Bound states of a network with seven attractive vertices and two leads

The wires are AB, AG, AJ, BC, BD, BE, CF, DE, FG, FH, HI, IJ of length 1. Half-infinite leads start at F and G. A continuous ψ has the energy ∫ψ′² + Σαψ(vertex)², with α = −1 at A, B, D, E, F, G and I; α = 2 at C, H and J. Count the levels λ = −κ² below the continuum, and bound them.

Bounds on λ and κ are rounded outwards (lower ones down, upper ones up), and for the supersolution κ coth κℓ is rounded down and κ/sinh κℓ up. Percentages and factors come from the printed bounds, and are rounded up.

For given vertex values, named after the vertices, the least energy is approached with ψ linear on the wires and nearly constant on the leads:

2A² + 3B² + 4C² + D² + E² + 2F² + G² + 4H² + I² + 4J² − 2AB − 2AG − 2AJ − 2BC − 2BD − 2BE − 2CF − 2DE − 2FG − 2FH − 2HI − 2IJ
= 4(C − B/4 − F/4)² + (D − B − E)² + (G − A − F)² + 4(H − F/4 − I/4)² + (3/4)(I − F/3 − 4J/3)² + (8/3)(J − 3A/8 − F/8)² + (5/8)(A − 8B/5 − 9F/5)² − (33/20)(F + 41B/33)² + (89/33)(B − 66E/89)² − (132/89)E².

With two negative squares, there are exactly two negative levels.

Cutting every wire at its midpoint lowers all levels, and forcing ψ = 0 at a vertex's neighbours raises the lowest. Either way, each attractive vertex is left at the centre of a star, whose κ solves one equation.

vertex | cut star | pinned star
A | κ[3 tanh(κ/2)] = 1, κ ≤ 0.84 | unbound: Σ1/ℓ = 3 ≥ 1
B | κ[4 tanh(κ/2)] = 1, κ ≤ 0.723 | unbound: Σ1/ℓ = 4 ≥ 1
D, E, I | κ[2 tanh(κ/2)] = 1, κ ≤ 1.044 | unbound: Σ1/ℓ = 2 ≥ 1
F | κ[1 + 3 tanh(κ/2)] = 1, κ ≤ 0.553 | unbound: Σ1/ℓ = 3 ≥ 1
G | κ[1 + 2 tanh(κ/2)] = 1, κ ≤ 0.624 | unbound: Σ1/ℓ = 2 ≥ 1

So λ₁ ≥ −1.09. No pinned star binds, though the network does.

For given vertex values, the least energy plus κ²∫ψ² is a quadratic form. Its matrix Q has the diagonal α + κ×(leads) + Σκ coth κℓ and the off-diagonals −κ/sinh κℓ. At κ = 0.81, (κ coth κℓ, κ/sinh κℓ) is (1.209, 0.899) for ℓ = 1. Rounded down and applied to (15, 30, 8, 52, 52, 5, 9, 2, 4, 4), Q gives

A: 2.627×15 − 0.899×(30 + 9 + 4) = 0.748
B: 3.836×30 − 0.899×(15 + 8 + 52 + 52) = 0.907
C: 4.418×8 − 0.899×(30 + 5) = 3.879
D: 1.418×52 − 0.899×(30 + 52) = 0.018
E: 1.418×52 − 0.899×(30 + 52) = 0.018
F: 3.437×5 − 0.899×(8 + 9 + 2) = 0.104
G: 2.228×9 − 0.899×(15 + 5) = 2.072
H: 4.418×2 − 0.899×(5 + 4) = 0.745
I: 1.418×4 − 0.899×(2 + 4) = 0.278
J: 4.418×4 − 0.899×(15 + 4) = 0.591

Such a positive vector with no negative row (a supersolution) makes Q positive semidefinite, so λ₁ ≥ −0.6561. In general Q has one negative pivot for each level below −κ². Take the pivots from A to J.

At κ = 0.801 they are 2.62, 3.51, 4.18, 1.17, 0.044, 3.00, 0.689, 3.92, 1.20, 0.415, and at 0.8 the negative one is J's −0.46, so −0.6417 ≤ λ₁ ≤ −0.6400.
At κ = 0.215 they are 2.05, 2.58, 3.65, 0.609, −2.67, 2.02, 0.284, 2.71, 0.667, 0.013, and at 0.214 the negative ones are E's −2.7 and J's −0.018, so −0.04623 ≤ λ₂ ≤ −0.04579.

Against those upper bounds, κ² of the deepest cut stars overstates the binding energies by at most 71% and a factor of 24, and the supersolution, with κ set just above the numerical ground state's, overstates the first by at most 2.6%.

With R the inverse of the zero-energy form's matrix, changing one α by −1/Rᵥᵥ makes that form singular, and a level passes through zero.

vertex | α | Rᵥᵥ | the count becomes
A | −1 | −4/11 | 1 for α ≥ 7/4
B | −1 | 0 | 2 for every α
C | 2 | 7/33 | 3 for α < −19/7 ≈ −2.71
D | −1 | −89/132 | 1 for α ≥ 43/89 ≈ 0.483
E | −1 | −89/132 | 1 for α ≥ 43/89 ≈ 0.483
F | −1 | −20/33 | 1 for α ≥ 13/20 ≈ 0.650
G | −1 | −71/33 | 1 for α ≥ −38/71 ≈ −0.535
H | 2 | 2/11 | 3 for α < −7/2
I | −1 | 40/33 | 3 for α < −73/40 ≈ −1.83
J | 2 | 7/33 | 3 for α < −19/7 ≈ −2.71